A lower bound on the ²D energy of Mo³⁷⁺ from three moments of the distance between electrons

In Mo³⁷⁺, N = 5 electrons move around a fixed nucleus of charge Z = 42. In atomic units their nonrelativistic Hamiltonian is H = Σ h_i + Σ 1/r_ij, with h = −½∇² − Z/r and the second sum over the 10 pairs. We bound E, the lowest energy with total spin S = 1/2, orbital angular momentum L = 2 and even parity, in the continuum and not just in a basis set. H conserves those and the z components of S and L, so we fix them all. States and levels of H always mean those of this sector. Working is shown rounded, but the final bounds have been verified in interval arithmetic from the exact integrals. Bounds on E are rounded outwards, and the windows between them come from the printed numbers. Some other working uses unrounded values, so its last digits may not match, and a number printed as zero may only be small.

Shells and pairs
The levels of h are −Z²/2n², which is −882 for the K shell (1s) and −220.5 for the L shell (2s and 2p). Call everything orthogonal to them external, or X. There h ≥ −Z²/18 = −98.0. The lowest occupation of the shells is K²L³, with a one-electron energy of −(11/8)Z² = −2425.5. Its only ²D term comes from the configuration 1s² 2s 2p².

The mean of any function of r₁₂ in a pair state is a combination of the direct and exchange radial integrals F^k and G^k of its k-th Legendre component. For Z = 1 these are:
integral | r₁₂ | 1/r₁₂ | 1/r₁₂²
F⁰(1s,1s) | 35/16 | 5/8 | 2/3
F⁰(1s,2s) | 1007/162 | 17/81 | 0.09007
G⁰(1s,2s) | −896/19683 | 16/729 | 512/10935
F⁰(1s,2p) | 2549/486 | 59/243 | 0.08833
G¹(1s,2p) | −896/2187 | 112/2187 | 256/3645
F⁰(2s,2s) | 2167/256 | 77/512 | 4/105
F⁰(2s,2p) | 2001/256 | 83/512 | 17/420
G¹(2s,2p) | −837/256 | 45/512 | 3/56
F⁰(2p,2p) | 1815/256 | 93/512 | 11/210
F²(2p,2p) | −165/256 | 45/512 | 2/21

They scale as 1/Z, Z and Z². Here are the pair states at Z = 42, with the mean number of pairs that the ²D term has in each.
pair | number | integrals | ⟨r₁₂⟩ | ⟨1/r₁₂⟩ | ⟨1/r₁₂²⟩
1s² ¹S | 1 | F⁰ | 0.05208 | 26.25 | 1176
1s2s ¹S | 1/2 | F⁰ + G⁰ | 0.1469 | 9.737 | 241.5
1s2s ³S | 3/2 | F⁰ − G⁰ | 0.1491 | 7.893 | 76.28
1s2p ¹P° | 1 | F⁰ + (1/3)G¹ | 0.1216 | 10.91 | 197.1
1s2p ³P° | 3 | F⁰ − (1/3)G¹ | 0.1281 | 9.481 | 114.5
2s² ¹S | 0 | F⁰ | 0.2015 | 6.316 | 67.20
2s2p ¹P° | 1/2 | F⁰ + (1/3)G¹ | 0.1602 | 8.039 | 102.9
2s2p ³P° | 3/2 | F⁰ − (1/3)G¹ | 0.2121 | 5.578 | 39.90
2p² ¹S | 0 | F⁰ + (2/5)F² | 0.1627 | 9.105 | 159.6
2p² ³P | 0 | F⁰ − (1/5)F² | 0.1719 | 6.891 | 58.80
2p² ¹D | 1 | F⁰ + (1/25)F² | 0.1682 | 7.777 | 99.12
The pairs 2s² ¹S and 2p² ¹S have the same symmetry. The element between them, −G¹(2s,2p)/√3, is 0.04494 for r₁₂ and −2.131 for 1/r₁₂.

The upper bound
Summed over the pairs, the repulsion is 26.25 + (1/2)·9.737 + (3/2)·7.893 + 10.91 + 3·9.481 + (1/2)·8.039 + (3/2)·5.578 + 7.777 = 102.5, so the hydrogenic state has the energy −2323.0. With Z − q in place of Z in its orbitals, it has −(11/8)(Z² − q²) + 2.440(Z − q). That is least at q = 0.887, and gives E ≤ −2324.1. Hydrogenic orbitals with the separate charges 41.6 for 1s, 40.6 for 2s and 39.7 for 2p, made orthogonal in order of n, give E ≤ −2324.8.

A first lower bound
Bazley's inequality says that 1/r₁₂ ≥ Π(Π r₁₂ Π)⁻¹Π for any projector Π on pair states. For each pair we may choose Π according to where the other electrons are, since that commutes with everything that acts on the pair. Take Π to project on the KK, KL or LL pair states, whichever makes the number of K electrons 2. The resulting Hamiltonian conserves the occupation of the shells. With two K electrons, each pair within the K and L shells keeps a repulsion of 1/⟨r₁₂⟩. The exception is 2s² ¹S with 2p² ¹S, whose 2 × 2 matrix has to be inverted. That gives them 5.287 and 6.551, with −1.461 between them. All other pairs keep nothing.

In K²L³ the repulsion kept is 19.20 + (1/2)·6.807 + (3/2)·6.708 + 8.222 + 3·7.805 + (1/2)·6.244 + (3/2)·4.716 + 5.946 = 80.4, which gives an energy of −2345.1. In K²L²X, the K and L electrons must have spin 0 or 1. Of such terms, 1s² 2s² with 1s² 2p² ¹S keeps the least repulsion, 19.20 + 6.807 + 3·6.708 + 5.287 = 51.4 in 1s² 2s², likewise 57.4 in 1s² 2p², and −1.5 between them. The lower eigenvalue of that matrix is 51.1. In the same way, each other occupation that occurs in the sector has a floor under its energy.
occupation | one-electron energy ≥ | lowest term | repulsion kept | floor
K²L²X | −2303.0 | 1s² 2s² with 1s² 2p² ¹S | 51.1 | −2251.9
K²LX² | −2180.5 | 1s² 2s ²S | 32.7 | −2147.8
KL⁴ | −1764.0 | – | 0 | −1764.0
KL³X | −1641.5 | – | 0 | −1641.5
KL²X² | −1519.0 | – | 0 | −1519.0
L⁵ | −1102.5 | – | 0 | −1102.5
L⁴X | −980.0 | – | 0 | −980.0
L³X² | −857.5 | – | 0 | −857.5
Of the remaining occupations that symmetry doesn't rule out, K²X³ has the lowest floor, −2038.8.
Every floor is higher, so E ≥ −2345.1.

Spending the spare energy
The other occupations have energy to spare, and we can trade it for more repulsion in the lowest one. Write V = 1/r₁₂, W = Π(Π r₁₂ Π)⁻¹Π and Q = 1 − Π. Bazley's inequality loses Δ = ΠVΠ − W. For any operator Y, expanding (1 − r₁₂Y)†V(1 − r₁₂Y) ≥ 0 gives V ≥ Y + Y† − Y†r₁₂Y. With Y = (1 − τ)W + τVΠ, that is V ≥ ΠVΠ − (1 − τ)²Δ + τ(QVΠ + ΠVQ). The last term takes the pair out of Π, and we remove it by completing a square with any κ > 0:
V ≥ ΠVΠ − (1 − τ)²Δ − τ²σ²/κ − κQ, where σ² = ΠV²Π − (ΠVΠ)².
The best τ is Δκ/(Δκ + σ²), which recovers τΔ. In return, a pair that is outside Π now attracts with strength κ. We use this only where the other electrons' shells are those of K²L³ less a pair in Π, with its own κ and τ for KK, KL and LL pairs, and keep Bazley's inequality elsewhere.

For example, 1s2p ³P° has Δ = 9.481 − 1/0.1281 = 1.68 and σ² = 114.5 − 9.481² = 24.6. For small κ a class of pairs recovers about κΔ²/σ². Summed over the pairs:
pairs | Δ | σ² | Δ²/σ²
KK | 7.05 | 487 | 0.10
KL | 11.0 | 246 | 0.49
LL | 4.02 | 71.0 | 0.23

Each other occupation pays for every pair whose removal leaves the same shells as removing a pair from K²L³. Its spare energy, the height of its floor above −2345.1, has to cover both that payment and the gain in the bound.
occupation | spare energy | payment
K²L²X | 93.1 | 2κ_KL + 2κ_LL
K²LX² | 197.2 | κ_LL
KL⁴ | 581.1 | 4κ_KK + 6κ_KL
KL³X | 703.6 | κ_KK + 3κ_KL
KL²X² | 826.1 | κ_KL
L⁵ | 1243 | 10κ_KK
L⁴X | 1365 | 4κ_KK
L³X² | 1488 | κ_KK

The occupation with the least to spare for each payment is K²L²X. A unit of its spare energy buys at first 0.49/2 = 0.24 from KL pairs or 0.23/2 = 0.11 from LL pairs. It pays nothing for KK pairs, so only the other occupations limit κ_KK. We optimize the prices in several forms, to two digits, and note which occupation has the least left over.
form | κ_KK | κ_KL | κ_LL | least left over | gain
all equal | 21 | 21 | 21 | K²L²X | 9.1
only KK pairs | 120 | 0 | 0 | L⁵ | 4.5
only KK and KL pairs | 81 | 41 | 0 | KL⁴ | 10.9
only KK and LL pairs | 120 | 0 | 42 | K²L²X | 7.3
all free | 100 | 27 | 13 | K²L²X | 11.9

The proof
KK pairs: σ²/κ is 487/100 = 4.87, so take τ = 0.59 ≈ 7.05/(7.05 + 4.87). The loss is 0.41²·7.05 + 0.59²·4.87 = 2.88.
KL pairs: σ²/κ is 246/27 = 9.12, so take τ = 0.55 ≈ 11.0/(11.0 + 9.12). The loss is 0.45²·11.0 + 0.55²·9.12 = 4.98.
LL pairs: σ²/κ is 71.0/13 = 5.46, so take τ = 0.42 ≈ 4.02/(4.02 + 5.46). The loss is 0.58²·4.02 + 0.42²·5.46 = 2.32.
So K²L³ keeps a repulsion of 102.5 − 10.2 = 92.3, for an energy of −2333.2. After paying, the lowest other floors are −2251.9 − 2·27 − 2·13 = −2331.9 for K²L²X, −1764.0 − 4·100 − 6·27 = −2326.0 for KL⁴ and −2147.8 − 13 = −2160.8 for K²LX².

Result
−2333.2 ≤ E ≤ −2324.8. The window of 8.4 is 8.2% of the hydrogenic state's repulsion, where Bazley's inequality alone left 20.3.